Raising a lower bound a few Pauli strings at a time: one Si–O π bond and two lone pairs of the molecule C#C[SiH]=O

The molecule C₂H₂OSi (SMILES C#C[SiH]=O, with its heavy atoms numbered from the left). It lies in the xy plane. Bond lengths in Å: Si–O 1.50. We keep 6 electrons in 4 localized RHF/6-31G* orbitals, and freeze the other 30. Filled in the mean field: 1 = sp(O), 2 = p(O), 3 = πz(Si–O). Empty: 4 = πz*(Si–O).

With 3 up and 3 down electrons there are 16 determinants, which fit in 4 qubits. Qubits 1 and 2 say which orbital has no up electron, as 00, 10, 01 or 11 for orbitals 1 to 4, and qubits 3 and 4 say which has no down electron. In Pauli strings, with rounded coefficients in millihartree and without its constant or any very small terms, H is defined as the average of this sum and its image under the exchange of qubits 1 ↔ 3 and 2 ↔ 4:
108 X1 + 412 Z1 + 399 Z2 − 107 X1Z2 − 46 Z1Z2 + 45 X1X3 + 43 X1Z3 + 32 Z1Z3 + 44 X1Z4 + 50 Z1Z4 + 19 X2X4 + 49 Z2Z4 − 8 X1Z2X3 − 42 X1Z2Z3 + 27 X1X2X4 − 44 X1Z2Z4 − 21 Z1Z2X3 − 15 Y1Y2X4 + 4 Z1Z2Z3 + 30 Z1X2X4 − 9 Z1Z2Z4 + 15 X1X2X3X4 + 15 X1X2Z3X4 + 44 X1Z2X3Z4 + 21 X1Z2Z3Z4 + 15 Y1Y2Y3Y4 − 27 Y1Y2Z3X4 + 19 Z1X2Z3X4 + 24 Z1Z2Z3Z4

E₀ is the lowest eigenvalue of this H. Its energy is linear in the moments, the expectation values of Pauli strings. As H is real, we can take the state to be real, so that strings with an odd number of Y's have moment zero. We also average the state over the exchange, so that a string and its image have the same moment. Minimizing ⟨H⟩ over all values of the moments that meet a chosen set of necessary conditions is a semidefinite program, and gives a lower bound (the moment or sum-of-squares hierarchy, or bootstrap).

The conditions that we impose are:
- Box bounds: every moment is within ±1.
- The square O†O has ⟨O†O⟩ ≥ 0 for every real combination O of the operators in a chosen basis, so that their moment matrix ⟨A†B⟩ is positive semidefinite. The basis can hold 1 and any string on one or two qubits, times i if it has an odd number of Y's. Products follow from X² = Y² = Z² = 1, XY = iZ, YZ = iX and ZX = iY. A moment enters the program when it first appears in H or in a condition, so a larger basis can bring new unknowns. So we test a candidate on the known part of its matrix, leaving out the operators whose products with it are new moments.

This H is small enough to diagonalize, so we do that first. To make a trial state, we take the main kets of the exact lowest state, and optimize and round their amplitudes. This trial state, which we don't normalize, gives an upper bound. Its kets give the qubits in order, with Z = 1 on 0 and Z = −1 on 1.
ψ = 500|1111⟩ − 66|0101⟩ + 21|1101⟩ + 21|0111⟩ − 8|0000⟩
Its energy is U ≈ −710.229, and its correlation energy, counted from its first ket, is 13.2. By the gap we mean U minus the lower bound, and by a gain or loss a rise or fall of the lower bound. We also use E₀ to judge our progress and decide when to stop.

We start with these operators in the basis:
Basis: 1
The bound is then −1734.

At each step we look for single operators or small groups that would rule out the current minimizer, and shortlist them, mainly by cheap estimates that use ψ. We try each candidate by solving again, and keep the one that raises the bound most per operator. Those that we show or work through are picked afterwards: the winner, and a sample that favours large gains and violations. Choices are made before rounding, and ties or very near ties are broken arbitrarily. Gains, losses and computed bounds follow from the rounded gaps, so a very small gain or loss shows as zero. Moments, matrix entries, weights and other diagnostics are each rounded from unrounded values, so they can disagree in the last digits, or show as zero when small. Numbers are computed in floating point unless they are called proved. Proved bounds are rounded outwards, and the windows between them come from the printed numbers, as do percentages. By the minimizer we mean the optimal moments, taken near their analytic centre if they aren't unique.

The dual solution is a certificate: it writes ⟨H⟩ as the bound plus nonnegative terms, such as weighted squares. A term's slack is its value in ψ, so the slacks add up to the gap and show where the bound, or ψ, falls short. In a tight certificate, an operator's square can therefore have a large weight only if the operator nearly annihilates ψ. A certificate's split into squares isn't unique, so squares that we quote in different places can come from different splits.

Step 1. The gap is 1024. We try 22 candidates, and show 9.
Terms with most slack, taking at most one from each block: 108(1 + ⟨X1⟩) has 116; 107(1 − ⟨X1Z2⟩) has 115; 50(1 + ⟨Z1Z4⟩) has 98.
(a) The minimizer has ⟨X1⟩ = −1 (0.07 in ψ; coefficient 108 in ⟨H⟩, counting every term with this moment), ⟨X1Z4⟩ = −1 (−0.07 in ψ; coefficient 44 in ⟨H⟩), ⟨Z2⟩ = −1, ⟨X1Z2⟩ = 1 and ⟨X1X3⟩ = −1. For O = X3 + 0.6 X1 + 0.6 Z2 + 1,
⟨O†O⟩ = 2.72 + 1.2⟨X1X3⟩ + 1.2⟨X1Z4⟩ + 3.2⟨X1⟩ + 0.72⟨X1Z2⟩ + 1.2⟨Z2⟩ = 2.72 − 1.20 − 1.20 − 3.20 + 0.72 − 1.20 = −3.36, against 1.3 in ψ.
Adding X1, Z2 and X3 would constrain ⟨X1⟩, ⟨X1Z2⟩, ⟨X1Z4⟩ and ⟨X1X3⟩, whose box-bound terms have slack 116 + 115 + 41 + 34 = 306. They gain 171, though none of them helps alone.
(b) The minimizer has ⟨X1X2X4⟩ = −1 (0.00 in ψ; coefficient 27 in ⟨H⟩), ⟨X1X2Z3X4⟩ = −1 (0.00 in ψ; coefficient 15 in ⟨H⟩) and ⟨Z1⟩ = −1. For O = X1 + X1Z3 + X2X4,
⟨O†O⟩ = 3 + 2⟨Z1⟩ + 2⟨X1X2X4⟩ + 2⟨X1X2Z3X4⟩ = 3.00 − 2.00 − 2.00 − 2.00 = −3.00, against 1.1 in ψ.
Adding X1, X1Z3 and X2X4 would constrain ⟨X1⟩, ⟨X1Z3⟩, ⟨X1X2X4⟩, ⟨X2X4⟩ and 2 more, whose box-bound terms have slack 116 + 39 + 27 + 19 + 31 = 232. They gain 140, though none of them helps alone.
Gains from other candidates: X1, X3 and Z4 → 171; X1, X3 and X2X4 → 117; X1, X1Z2 and X1X3 → 171; X1, X1X3 and X1Z4 → 171; Z2, X1Z2 and X3Z4 → 169; X3, X1X3 and X3Z4 → 171; X3, Z1X3 and X2X4 → 140.
We keep X1, Z2 and X3.

In tables, O combines the new operators, and perhaps some already in the basis, so that its square has a negative average at the minimizer.

Step 2. The gap is 853. We try 33 candidates, and show 10.
The off-diagonal moments that lower the minimizer's energy most, relative to ψ, are ⟨X1Z2⟩ = 0.87 (−0.07 in ψ; coefficient −107 in ⟨H⟩), ⟨X1⟩ = −0.74 (0.07 in ψ; coefficient 108 in ⟨H⟩) and ⟨X1Z2Z4⟩ = 1 (0.07 in ψ; coefficient −44 in ⟨H⟩).
The minimizer has ⟨Z1Z2Z4⟩ = 1 (−0.96 in ψ), ⟨Z2⟩ = −0.97 and ⟨Z1Z2⟩ = 1. For O = Z2 − Z3Z4 + 1,
⟨O†O⟩ = 3 − 2⟨Z1Z2Z4⟩ + 2⟨Z2⟩ − 2⟨Z1Z2⟩ = 3.00 − 2.00 − 1.94 − 2.00 = −2.94, against 1.0 in ψ.
Adding Z3Z4 would constrain ⟨Z1Z2X3⟩, ⟨Z1Z2Z4⟩ and ⟨Z1Z2⟩, whose box-bound terms have slack 19 + 18 + 2 = 39. It gains 69.
Other candidates:
add | O | ⟨O†O⟩ | in ψ | gain
Z3 | Z2 + Z3 + 1 | −2.9 | 1.0 | 197
iY1Z2 | X1 + 0.8 iY1Z2 − 0.7 Z2 | −0.69 | 0.69 | 34
Z1Z3 | Z2 + Z1Z3 + 1 | −2.9 | 1.0 | 32
iY1Z4 | X1 − 0.8 iY1Z4 − 0.7 Z2 | −0.69 | 3.8 | 36
Z1Z4 | Z2 − 0.8 Z1Z4 − 0.7 X1 | −0.69 | 3.8 | 17
Z2Z3 | Z2 + Z2Z3 + 1 | −2.9 | 1.0 | 182
X2X4 | X2X4 + 0.9 X1 + 0.9 | −2.2 | 2.7 | 44
iY2X4 | Z2 + 0.7 iY2X4 + 0.7 | −0.78 | 0.59 | 18
Z2Z4 | Z2 + Z2Z4 + 1 | −2.9 | 1.0 | 170
We keep Z3. To see why Z3 and the constant go together, note that Z3|1111⟩ = −|1111⟩. So this ket of ψ is annihilated by Z3 + 1. Its square averages to 0.076 in ψ, against 1.0 for Z3 alone. The new certificate has Z3 in the square of Z3 + 0.28 X3 + 0.12 X1 + 1.17 + …, with weight 176, and its cross terms with Z3 supply all of the coefficient 43 of ⟨X1Z3⟩ in ⟨H⟩.

Step 3. The gap is 656. We try 32 candidates, and show 8.
Terms with most slack: 49(1 + ⟨Z2Z4⟩) has 98; 32(1 + ⟨Z1Z3⟩) has 64.
The minimizer has ⟨Z1Z3⟩ = −1 (0.99 in ψ) and ⟨X1Z2⟩ = 0.47. For O = X1 − 0.9 iY1Z3 − 0.4 Z2,
⟨O†O⟩ = 1.97 + 1.8⟨Z1Z3⟩ − 0.8⟨X1Z2⟩ = 1.97 − 1.80 − 0.38 = −0.21, against 3.8 in ψ.
Adding iY1Z3 would bring in the new moment ⟨Y1Y3⟩, and constrain ⟨Z1Z3⟩, whose box-bound term has slack 64. It gains 23.
Other candidates:
add | O | ⟨O†O⟩ | in ψ | gain
iY1 | X1 − 0.7 iY1 + 0.7 X3 | −0.78 | 0.28 | 57
Z1, Z4, X2X4 | Z1 + Z3 − 0.8 Z4 + 0.8 X2X4 | −5.1 | 2.2 | 222
Z1Z4 | Z2 − Z3 − Z1Z4 | −2.9 | 1.0 | 58
iZ2Y3 | X3 + 0.7 X1 + 0.7 iZ2Y3 | −0.73 | 0.28 | 37
X2X4 | Z3 + X2X4 + 1 | −3.0 | 1.1 | 74
Z2Z4 | X1 + X3 − Z2Z4 | −3.0 | 2.2 | 163
Z3Z4 | Z2 − Z3Z4 + 1 | −2.9 | 1.0 | 43
We keep Z2Z4. Note that Z2Z4|1111⟩ = −Z2|1111⟩. So this ket of ψ is annihilated by Z2Z4 + Z2. Its square averages to 0.001 in ψ, against 1.0 for Z2Z4 alone. The new certificate has Z2Z4 in the square of Z2 + 0.52 Z2Z4 − 0.32 X1 + 0.07 X3 + 0.34 + …, with weight 165, and its cross terms with Z2Z4 supply all of the coefficient −44 of ⟨X1Z2Z4⟩ in ⟨H⟩.

Step 4. The gap is 493. We try 32 candidates, and show 7.
Off the diagonal, the energy is lowered most by ⟨X1Z2⟩ = 0.42 (−0.07 in ψ; coefficient −107 in ⟨H⟩), ⟨X1Z2Z3⟩ = 1 (0.09 in ψ; coefficient −42 in ⟨H⟩), ⟨X1X3⟩ = −1.00 (−0.26 in ψ; coefficient 45 in ⟨H⟩) and ⟨X1Z2X3Z4⟩ = −1 (−0.26 in ψ; coefficient 44 in ⟨H⟩).
The minimizer has ⟨Z1Z3⟩ = −1 (0.99 in ψ) and ⟨Z1⟩ = −1.00. For O = Z3 + Z1Z3 + 1,
⟨O†O⟩ = 3 + 4⟨Z1⟩ + 2⟨Z1Z3⟩ = 3.00 − 4.00 − 2.00 = −3.00, against 1.1 in ψ.
Adding Z1Z3 would constrain ⟨Z1Z3⟩ and ⟨Z1Z2Z3Z4⟩, whose box-bound terms have slack 64 + 48 = 112. It gains 101.
Other candidates:
add | O | ⟨O†O⟩ | in ψ | gain
Z1, X1Z3, X2X4 | X2X4 + 0.9 Z1 + 0.9 Z3 + 0.3 X1Z3 + 0.9 | −7.3 | 2.0 | 255
Z1Z2 | Z1Z2 − 0.7 X3 − 0.7 | −0.85 | 0.57 | 36
X1Z3 | X1Z3 + 0.8 X1 − 0.8 Z2 | −1.5 | 0.68 | 105
iZ1Y3 | X3 + 0.8 Z2 − 0.8 iZ1Y3 + 0.7 | −0.49 | 3.2 | 20
Z1Z4, Z3Z4 | Z2 + Z1Z4 + Z3Z4 | −3.0 | 1.1 | 113
X2X4 | Z3 + X2X4 + 1 | −3.0 | 1.1 | 72
We keep X1Z3. Note that X1Z3|1111⟩ = −X1|1111⟩. So this ket of ψ is annihilated by X1Z3 + X1. Its square averages to 0.076 in ψ, against 1.0 for X1Z3 alone. The new certificate has X1Z3 in the square of X1Z3 + 0.97 X1 − 0.13 Z2 + 0.12 Z3 + …, with weight 159, and its cross terms with X1Z3 supply all of the coefficient −42 of ⟨X1Z2Z3⟩ in ⟨H⟩.

Step 5. The gap is 388. We try 31 candidates, and show 8.
Terms with most slack: 32(1 + ⟨Z1Z3⟩) has 64; 24(1 + ⟨Z1Z2Z3Z4⟩) has 48; 44(1 + ⟨X1Z2X3Z4⟩) has 33.
The minimizer has ⟨X2X4⟩ = −1 (0.00 in ψ; coefficient 19 in ⟨H⟩), ⟨Z1X2X4⟩ = −1 (0.00 in ψ; coefficient 30 in ⟨H⟩) and ⟨Z1⟩ = −0.97. For O = Z3 + X2X4 + 1,
⟨O†O⟩ = 3 + 2⟨Z1X2X4⟩ + 2⟨Z1⟩ + 2⟨X2X4⟩ = 3.00 − 2.00 − 1.94 − 2.00 = −2.94, against 1.1 in ψ.
Adding X2X4 would bring in the new moment ⟨Y2Y4⟩, and constrain ⟨Z1X2X4⟩, ⟨X1X2X4⟩, ⟨X2X4⟩ and ⟨X1X2Z3X4⟩, whose box-bound terms have slack 30 + 27 + 19 + 15 = 91. It gains 80.
Other candidates:
add | O | ⟨O†O⟩ | in ψ | gain
iY1 | X1 − iY1 + X1Z3 | −2.9 | 1.1 | 86
iY3 | X3 + 0.8 Z2 − 0.8 iY3 + 0.6 | −0.47 | 0.11 | 21
iY1Z3 | X1 + X1Z3 − iY1Z3 | −2.9 | 1.1 | 79
Z1Z3 | Z3 + Z1Z3 + 1 | −2.9 | 1.1 | 89
iY1Z4 | X1Z3 − 0.8 iY1Z4 + 0.8 Z2Z4 + 0.5 Z2 | −0.57 | 0.086 | 13
iZ2Y3 | X1Z3 + 0.7 X1 − 0.7 iZ2Y3 | −0.78 | 0.28 | 26
Z2Z3 | Z2Z4 − 0.9 Z2Z3 + 0.5 X1Z3 | −0.31 | 0.30 | 12
We keep Z1Z3. Note that Z1Z3|1111⟩ = −Z3|1111⟩. So this ket of ψ is annihilated by Z1Z3 + Z3. Its square averages to 0.076 in ψ, against 1.0 for Z1Z3 alone. The new certificate has Z1Z3 in the square of Z3 + 0.73 X1Z3 + 0.73 Z1Z3 + 0.61 X1 + …, with weight 59.

Step 6. The gap is 298.8. We try 31 candidates, and show 7.
Off the diagonal, the energy is lowered most by ⟨X1Z2X3Z4⟩ = −1 (−0.26 in ψ; coefficient 44 in ⟨H⟩), ⟨Z1X2X4⟩ = −1 (0.00 in ψ; coefficient 30 in ⟨H⟩), ⟨X1X2X4⟩ = −1 (0.00 in ψ; coefficient 27 in ⟨H⟩) and ⟨Y1Y2Z3X4⟩ = 1 (0.00 in ψ; coefficient −27 in ⟨H⟩).
add | O | ⟨O†O⟩ | in ψ | gain
Z4, X1Z4, iX2Y4 | Z3 − Z4 − X1Z4 − iX2Y4 | −4.1 | 2.0 | 117.1
Z1Z2, iY2X4 | Z2 + Z1Z2 + iY2X4 | −2.8 | 1.1 | 82.0
X1Z4 | X1Z4 − 0.6 X3 − 0.6 Z3 − 0.6 X1Z3 | −1.5 | 0.56 | 56.5
iY1Z4 | Z1Z3 + 0.7 Z3 − 0.7 iY1Z4 | −0.68 | 0.50 | 24.7
X2X4 | Z3 + X2X4 + 1 | −2.8 | 1.1 | 106.3
iY2X4 | Z2 + 0.8 iY2X4 + 0.6 | −0.55 | 0.81 | 18.5
Y2Y4 | Z2Z4 − 0.8 Y2Y4 + 0.6 Z2 | −0.55 | 0.81 | 8.2
We keep X2X4.

Step 7. The gap is 192.5. We try 30 candidates, and show 8.
Terms with most slack: the square of Z2Z4 + 0.71 Z2 + 0.57 X1Z3 + 0.51 Z1Z3 + … with weight 53 has 33; 44(1 + ⟨X1Z2X3Z4⟩) has 33.
Off the diagonal, the energy is lowered most by ⟨X1Z2X3Z4⟩ = −1 (−0.26 in ψ; coefficient 44 in ⟨H⟩), ⟨Y1Y2Z3X4⟩ = 1 (0.00 in ψ; coefficient −27 in ⟨H⟩) and ⟨X1Z2⟩ = 0.12 (−0.07 in ψ; coefficient −107 in ⟨H⟩).
add | O | ⟨O†O⟩ | in ψ | gain
Z1 | Z1 − 0.7 Z2 + 0.6 Z1Z3 | −0.41 | 0.18 | 18.9
X1Z2 | X3 − X1Z2 − 0.6 Z2Z4 | −0.58 | 1.7 | 14.1
Z1X3, iY1Z4 | Z1X3 − 0.7 Z2 − 0.7 iY1Z4 | −0.82 | 1.5 | 32.8
X1Z4 | X1Z4 − 0.6 X3 − 0.6 Z3 − 0.6 X1Z3 | −1.6 | 0.56 | 57.0
Z2X3 | X1 + 0.7 X1Z3 − 0.7 Z2X3 | −0.69 | 0.28 | 29.8
iZ2Y3 | iZ2Y3 − 0.7 X1Z3 − 0.7 Z1Z3 | −0.82 | 1.5 | 32.8
iY3Z4 | iY3Z4 + 0.6 X3 − 0.6 X1Z3 − 0.5 X2X4 | −1.3 | 0.51 | 35.0
Z3Z4 | Z3Z4 − 0.7 X1 − 0.7 | −0.87 | 0.57 | 31.0
We keep X1Z4. Note that X1Z4|1111⟩ = X1Z3|1111⟩. So this ket of ψ is annihilated by X1Z4 − X1Z3. Its square averages to 0.075 in ψ, against 1.0 for X1Z4 alone. The new certificate has X1Z4 in the square of Z1Z3 + 0.98 Z2Z4 − 0.92 X1Z4 + 0.89 X1Z3 + 0.41 Z3 + …, with weight 28, and its cross terms with X1Z4 supply all of the coefficient −21 of ⟨Z1Z2X3⟩ in ⟨H⟩.

Step 8. The gap is 135.5. We try 30 candidates, and show 9.
Off the diagonal, the energy is lowered most by ⟨X1Z2X3Z4⟩ = −1 (−0.26 in ψ; coefficient 44 in ⟨H⟩), ⟨Y1Y2Z3X4⟩ = 1 (0.00 in ψ; coefficient −27 in ⟨H⟩) and ⟨Y1Y2X4⟩ = 1 (0.00 in ψ; coefficient −15 in ⟨H⟩).
add | O | ⟨O†O⟩ | in ψ | gain
iY1, iY1Z3, iY2X4 | iY1 + iY1Z3 − iY2X4 | −2.8 | 1.1 | 59.8
Z4 | Z2Z4 + 0.9 Z4 − 0.8 Z3 + 0.7 Z2 | −0.83 | 0.077 | 19.2
Z4, X1X3, iX1Y3 | X1X3 − 0.6 iX1Y3 + 0.6 Z2Z4 + 0.5 X2X4 + 0.2 Z4 | −1.2 | 0.38 | 72.6
iY1Z2 | X2X4 − 0.9 iY1Z2 + 0.7 Z1Z3 | −0.91 | 2.2 | 24.7
X1X3 | X1X3 + 0.6 X2X4 + 0.6 Z2Z4 | −0.49 | 1.4 | 20.4
X1X3, iX1Y3, iY1X3 | X1X3 + 0.5 X2X4 + 0.5 Z2Z4 − 0.4 iX1Y3 − 0.4 iY1X3 | −1.3 | 0.31 | 64.6
Z2X3 | X1Z4 + Z2X3 + 0.6 X1 + 0.6 X3 | −1.0 | 0.24 | 30.6
iZ2Y3 | Z3 + 0.6 iZ2Y3 − 0.6 Z2Z4 − 0.4 X1Z3 + 0.3 X3 + 1 | −0.21 | 0.44 | 3.7
iX2Y4 | X2X4 − 0.8 iX2Y4 + 0.7 Z1Z3 + 0.3 Z2 | −0.30 | 0.21 | 2.5
We keep Z2X3. The new certificate has Z2X3 in the square of X1Z3 − 0.88 Z2X3 − 0.74 X1Z4 − 0.85 + …, with weight 34, and its cross terms with Z2X3 supply all of the coefficient 44 of ⟨X1Z2X3Z4⟩ in ⟨H⟩.

Step 9. The gap is 104.9. We try 29 candidates, and show 12.
(a) The minimizer has ⟨Y1Y2X4⟩ = 1 (0.00 in ψ; coefficient −15 in ⟨H⟩), ⟨Z1X2Z3X4⟩ = −0.59 (0.00 in ψ; coefficient 19 in ⟨H⟩) and ⟨X1Z2Z3⟩ = 0.15. For O = X2X4 − 0.9 iY3Z4 + 0.6 Z1Z3,
⟨O†O⟩ = 2.17 − 1.8⟨Y1Y2X4⟩ + 1.2⟨Z1X2Z3X4⟩ − 1.08⟨X1Z2Z3⟩ = 2.17 − 1.80 − 0.71 − 0.16 = −0.50, against 2.1 in ψ.
Adding iY3Z4 would constrain ⟨Y1Y2X4⟩, whose box-bound term has slack 15. It gains 28.7.
(b) The minimizer has ⟨Z1Z2⟩ = 0.73 and ⟨X1X2X4⟩ = −0.07. For O = iY1Z2 − 0.9 X2X4 + 0.5 X1 − 0.5 Z1Z3,
⟨O†O⟩ = 2.31 − 1.8⟨Y1Y2X4⟩ − ⟨Z1Z2⟩ − ⟨X1Z2Z3⟩ − 0.9⟨X1X2X4⟩ + 0.9⟨Z1X2Z3X4⟩ = 2.31 − 1.80 − 0.73 − 0.15 + 0.06 − 0.53 = −0.84, against 1.3 in ψ.
Adding iY1Z2 would constrain ⟨Y1Y2X4⟩, whose box-bound term has slack 15. It gains 29.7.
Gains from other candidates: iY1 → 13.7; Z1 → 12.8; iY3 → 12.4; X1Z2 → 10.8; iY1Z2, iY1Z3 and iY2X4 → 64.9; iY1Z4 → 16.3; Z1Z4 → 22.0; iX2Y4 → 2.6; X3Z4 → 8.8; Z3Z4 → 15.2.
We keep iY1Z2.

Step 10. The gap is 75.2. We try 27 candidates, and show 11.
(a) The minimizer has ⟨X1Z2X3Z4⟩ = −0.55 (−0.26 in ψ; coefficient 44 in ⟨H⟩) and ⟨Z1⟩ = −0.92. For O = Z2X3 − 0.9 iZ2Y3 + 0.5 X1Z4,
⟨O†O⟩ = 2.06 + 1.8⟨Z1⟩ + ⟨X1Z2X3Z4⟩ = 2.060 − 1.656 − 0.550 = −0.146, against 0.073 in ψ.
Adding iZ2Y3 would bring in the new moments ⟨Y1Y3⟩ and ⟨Y1X2Y4⟩. It gains 6.8.
(b) The minimizer has ⟨Y1Y2Z3X4⟩ = 1 (0.00 in ψ; coefficient −27 in ⟨H⟩), ⟨Y1Y2X4⟩ = 0.56 (0.00 in ψ; coefficient −15 in ⟨H⟩), ⟨Z2⟩ = −0.89 and ⟨Z1Z4⟩ = 0.72. For O = iY2X4 − 0.9 iY1Z3 − 0.8 X2X4 + 0.7 iY1Z2,
⟨O†O⟩ = 2.94 − 1.8⟨Y1Y2Z3X4⟩ + 1.6⟨Z2⟩ − 1.26⟨Z1Z4⟩ − 1.12⟨Y1Y2X4⟩ = 2.94 − 1.80 − 1.42 − 0.91 − 0.63 = −1.82, against 0.12 in ψ.
Adding iY1Z3 and iY2X4 would bring in the new moments ⟨Y1Y3⟩, ⟨X1Y2Y4⟩ and ⟨Y1Z2Y3⟩, and constrain ⟨Y1Y2Z3X4⟩, whose box-bound term has slack 27. They gain 35.2, and separately they gain 0.7 and 7.5.
Gains from other candidates: X1X3, iY1Z3 and iY2X4 → 48.1; iX1Y3 → 2.8; iY1Z3 → 0.7; iZ1Y3 and iX2Y4 → 31.0; iZ1Y3, iX2Y4 and iY3Z4 → 40.3; iY1Z4 → 8.7; Z2Z3 → 4.4; iX2Y4 → 8.5; iY3Z4 → 7.6.
We keep iY1Z3 and iY2X4.

Step 11. The gap is 40.0. We try 26 candidates, and show 8.
Terms with most slack: 15(1 + ⟨X1X2X3X4⟩) has 15; 15(1 + ⟨Y1Y2Y3Y4⟩) has 15.
Off the diagonal, the energy is lowered most by ⟨X1X2X3X4⟩ = −1 (−0.03 in ψ; coefficient 15 in ⟨H⟩), ⟨Y1Y2Y3Y4⟩ = −1 (−0.03 in ψ; coefficient 15 in ⟨H⟩) and ⟨X1Z2X3Z4⟩ = −0.56 (−0.26 in ψ; coefficient 44 in ⟨H⟩).
add | O | ⟨O†O⟩ | in ψ | gain
Z1Z2 | Z2 + 0.5 Z1Z2 + 0.4 Z3 + 0.3 Z2Z4 + 0.7 | −0.068 | 0.015 | 4.8
X1X3 | X2X4 + 0.7 X1X3 − 0.7 iY2X4 | −0.66 | 0.54 | 12.9
Z1X3 | X3 + Z1X3 + 0.7 X1Z3 − 0.6 iY1Z2 − 0.6 X1Z4 | −0.38 | 0.091 | 6.9
iZ1Y3 | X1 + X3 + iY1Z3 + iZ1Y3 | −0.70 | 0.055 | 2.1
iY1Z4 | X1Z4 − 0.8 iY1Z4 + 0.5 Z2X3 | −0.13 | 0.10 | 8.8
X3Z4 | X1 − 0.9 X3 + 0.9 X1Z3 − 0.7 Z2X3 − 0.7 X3Z4 | −0.14 | 0.075 | 5.0
iY3Z4 | X1Z3 − 0.9 X3 − 0.9 iY1Z3 − 0.8 iY3Z4 − 0.5 Z2X3 | −0.25 | 0.043 | 8.2
Z3Z4 | Z2 − Z3 + Z2Z4 − Z3Z4 | −0.65 | 0 | 3.6
We keep X1X3.

Step 12. The gap is 27.07. We try 25 candidates, and show 12.
(a) The minimizer has ⟨Y1Y3⟩ = −0.16 (0.26 in ψ; coefficient 0 in ⟨H⟩), ⟨Z1⟩ = −0.92 and ⟨X1X3⟩ = −0.29. For O = Z3 + iX1Y3 − 0.9 X1X3 + 0.9 Z1Z3,
⟨O†O⟩ = 3.62 + 2⟨X1X3⟩ + 3.6⟨Z1⟩ + 1.62⟨Y1Y3⟩ = 3.62 − 0.58 − 3.31 − 0.26 = −0.53, against 0.071 in ψ.
Adding iX1Y3 would bring in the new moment ⟨X1Y2Y3X4⟩. It gains 12.05.
(b) The minimizer has ⟨X1Z2X3Z4⟩ = −0.52 (−0.26 in ψ; coefficient 44 in ⟨H⟩) and ⟨Z1⟩ = −0.918. For O = X1X3 − 0.9 iY1X3 + 0.5 Z2Z4,
⟨O†O⟩ = 2.06 + 1.8⟨Z1⟩ + ⟨X1Z2X3Z4⟩ = 2.060 − 1.652 − 0.520 = −0.112, against 0.073 in ψ.
Adding iY1X3 would bring in the new moment ⟨Y1Y2X3X4⟩. It gains 12.04.
Gains from other candidates: iY3 → 8.21; iY1X2, Y1Y2 and Y3Y4 → 7.92; Y1Y3 → 7.14; Z1X3 → 10.89; iZ1Y3 → 5.32; Y1Y4, iX2Y3 and Y2Y3 → 7.92; Z1Z4 → 7.43; iZ2Y3 → 10.51; X3Z4 → 5.82; iY3Z4 → 10.92.
We keep iX1Y3.

Step 13. The gap is 15.02. We try 24 candidates, and show 7.
Terms with most slack: 15(1 + ⟨Y1Y2Y3Y4⟩) has 14.5.
Off the diagonal, the energy is lowered most by ⟨Y1Y2Y3Y4⟩ = −1 (−0.03 in ψ; coefficient 15 in ⟨H⟩), ⟨X1Z2⟩ = −0.066 (−0.071 in ψ; coefficient −107 in ⟨H⟩), ⟨X1X2X4⟩ = −0.021 (−0.001 in ψ; coefficient 27 in ⟨H⟩) and ⟨Y1Y2X4⟩ = 0.036 (0.001 in ψ; coefficient −15 in ⟨H⟩).
add | O | ⟨O†O⟩ | in ψ | gain
iY1X2, Y1Y2, Y3Y4 | Y1Y2 + 0.7 iY1X2 + 0.7 Y3Y4 | −0.81 | 0.54 | 11.08
Y1Y2, iY3X4, Y3Y4 | Y3Y4 + 0.7 Y1Y2 + 0.7 iY3X4 | −0.81 | 0.54 | 11.08
iY1X3, Y1Y3, Y2Y4 | Y1Y3 + 0.7 iY1X3 + 0.7 Y2Y4 | −0.76 | 0.59 | 14.90
Y1Y3, iX2Y4, Y2Y4 | Y2Y4 + 0.7 Y1Y3 + 0.7 iX2Y4 | −0.81 | 0.54 | 14.89
Y1Y3, Y2Y4 | Y2Y4 + 0.7 Y1Y3 + 0.7 iY2X4 | −0.81 | 0.54 | 14.73
Z1Z4 | Z2Z4 + 0.9 Z2 − 0.8 Z1Z4 + 0.7 Z1Z3 + 0.2 X1X3 | −0.038 | 0.0044 | 0.17
Z3Z4 | Z2 − Z3 + Z2Z4 − Z3Z4 | −0.049 | 0 | 0.17
We keep Y1Y3 and Y2Y4. The new certificate has Y1Y3 in the square of iX1Y3 + 0.63 Z3 + 0.42 Y1Y3 + 0.67 + …, with weight 95.

With 17 operators added, the bound is −710.518 and the gap is 0.289. We stop here to keep the program small.

Putting every allowed operator into the basis would leave a gap of 0.020.

A cheaper search takes the candidate with the highest score per operator at each step, without trying the others. Let −v be the lowest eigenvalue that the candidate's block would have at the minimizer, and s the average in ψ of that eigenvector's square. From the same start, each score picks up to 13 operators, and stops sooner if it finds no candidate that fits. These are its picks, and the gap after each:
By the violation v: X1, X3 and X1X3 → 934; Z2 → 830; X2X4 → 771; Z2Z4 → 592; Z1 → 436; Z1Z3 → 328; Z1Z2 → 199.2; X1Z3 → 119.9; Z2X3 → 94.0; iY1Z2 → 75.1; iX1Y3 → 54.9.
By the relative violation v/(v + s): Z2 and Z3Z4 → 1006; Z3 → 906; Z1 → 842; Z1Z2 → 794; Z1Z4 → 696; X1X3 → 646; Z2Z4 → 610; Z2X3 → 306; iZ1Y3 → 238.5; X3Z4 → 185.3; Z1X3 → 181.6; X2X4 → 108.9.
By their product v²/(v + s): X1, X1Z3 and X2X4 → 884; Z2 → 794; Z4 and X1Z4 → 479; Z3 and Z2Z3 → 298.2; Z1Z3 → 207.0; Z2Z4 → 158.1; X1X3 → 76.6; Y1Y3 → 65.0; iY1Z2 → 53.3.
The search above left 40.0 after 13 operators.

The sum-of-squares certificate for the conditions that we chose, rounded to rational numbers and verified in exact arithmetic, proves E₀ ≥ −710.518. These are some of its main squares:
weight | operator | slack
131 | iX1Y3 − 0.6 X1X3 + 0.46 Z3 + 0.54 + … | 0.072
120 | iY2X4 − 0.54 X2X4 + 0.47 Y2Y4 − 0.22 X1 + … | 0.073
62 | X1 + 0.39 X1Z4 + 0.36 iY1Z2 − 0.24 Z2 + … | 0.039
23 | Z2 + 0.89 X1Z3 + 0.87 Z3 + 0.76 Z2Z4 + … | 0.105
0.76 | X1Z3 + 0.96 Y1Y3 + 0.86 X1X3 − 1.08 + … | 0.001

With the trial state, we have proved −710.518 ≤ E₀ ≤ −710.229, a window of 0.289, or 2.2% of ψ's correlation energy. Our earlier diagonalization gave E₀ ≈ −710.249, so the lower bound is off by 0.269 and the upper by 0.020.